Bound states of a waveguide link with two leads

· · ↑
A B C
· ↓ ·

The lettered columns are 4, 5 and 4 wide, and the row is 4 high. Each arrow continues its row or column to infinity. With hard walls, bound the eigenvalues λₙ of −∇² below the continuum.

Bounds are rounded outwards (lower ones down, upper ones up). Gaps and binding energies come from the printed numbers.

The leads are 4 and 5 wide, so the continuum's edge is π²/25 = 0.3947842. Cutting off the leads and separating these pieces, with Neumann conditions on all sides that aren't entirely wall, can only lower any level that lies below the edge:

piece | size | hard on | levels/π²
A | 4×4 | left, bottom, top | too high: (1/8)² + (1/4)² = 5/64
B | 5×4 | top | 0 + (1/8)² = 1/64; too high: (1/5)² + (1/8)² = 89/1600
C | 4×4 | right, bottom | (1/8)² + (1/8)² = 1/32; too high: (1/8)² + (3/8)² = 5/32

With two values below 1/25, at most two levels lie there. Hard walls around ABC give 185/2704, too high to show binding.

Cut each lead off. A hard wall at the cut raises the levels. A Robin wall with the coefficient κ = √(t − ε), where t is that lead's threshold, can only lower any level that lies below the energy ε. With ε at the edge, finite elements (Lehmann–Goerisch from below, Ritz from above) bracket the count:

lead kept, in widths | Robin levels ≥ | hard levels ≤ | count | time
0 | 0.3422, 0.6583 | 0.6753 | 0 to 1 | 0.3 s
1/2 | 0.3719, 0.6164 | 0.4472 | 0 to 1 | 0.2 s
3/2 | 0.3809, 0.4694 | 0.3952 | 0 to 1 | 0.3 s

Putting ε at the level gives the lower bound below, and trial tails that decay at the rate κ give the upper one. Binding is the edge minus the upper bound.

n | widest lead's κ | lower | upper | binding/edge | gap/binding
1 | 0.09749 | 0.385263 | 0.385272 | 2.41% | 0.095%

So exactly one level lies below the edge, and the hard walls miss it. The maps give the trial probabilities in percent (uncertified).

n = 1, with 60% in the leads:
 2 34  4